Exact dimer ground states of a spin-(½, ½, 1, 1, 1) chain with two dimers and a lone spin per cell

Each cell n ∈ ℤ has spins aₙ, bₙ, cₙ, dₙ and fₙ of lengths ½, ½, 1, 1 and 1 (ħ = 1), in that order. With Tₙ = aₙ + bₙ and Uₙ = cₙ + dₙ,

H = D + λV, D = Σₙ [0.5 Tₙ² + Uₙ²], V = Σₙ [fₙ·Tₙ₊₁ + aₙ·Uₙ + fₙ·Uₙ].

Singlets on these dimers have energy 0. Bracket the range −λ₋ ≤ λ ≤ λ₊ in which no state is lower.

If C is a spin, or a sum of spins, outside a dimer of total spin T, and has length at most ℓ, then −r T²/2 ≤ C·T ≤ ℓ T²/2, with r = 1 for ℓ = ½ and ℓ + 1 otherwise, the triplet being the worst case. H ≥ 0 as long as each dimer's term in D pays for its terms in λV.

For λ > 0, the terms of V, grouped by dimer, obey fₙ₋₁·Tₙ ≥ −2 Tₙ²/2 and (aₙ + fₙ)·Uₙ ≥ −(5/2) Uₙ²/2, so λ₊ ≥ 1/2.

Any state with ⟨λV⟩ < 0 wins once |λ| > ⟨D⟩/|⟨V⟩|. As a product state that repeats every cell, couple c₁ with d₁ to a singlet, so that ⟨c₁·d₁⟩ = −2; couple f₁ with a₂ + b₂ (spin 1) to a singlet, so that, for example, ⟨f₁·a₂⟩ = −1. Per cell this has ⟨D⟩ = 1 and ⟨V⟩ = −2, so λ₊ ≤ 1/2. So λ₊ = 1/2 exactly.

For λ < 0, the terms of −V, grouped by dimer, obey −fₙ₋₁·Tₙ ≥ −Tₙ²/2 and −(aₙ + fₙ)·Uₙ ≥ −(3/2) Uₙ²/2, so λ₋ ≥ 1.

As a product state that repeats every cell, couple c₁ with d₁ to a singlet, so that ⟨c₁·d₁⟩ = −2; point a₁, b₁, f₁ up. Per cell this has ⟨D⟩ = 1 and ⟨V⟩ = 1, so λ₋ ≤ 1. So λ₋ = 1 exactly.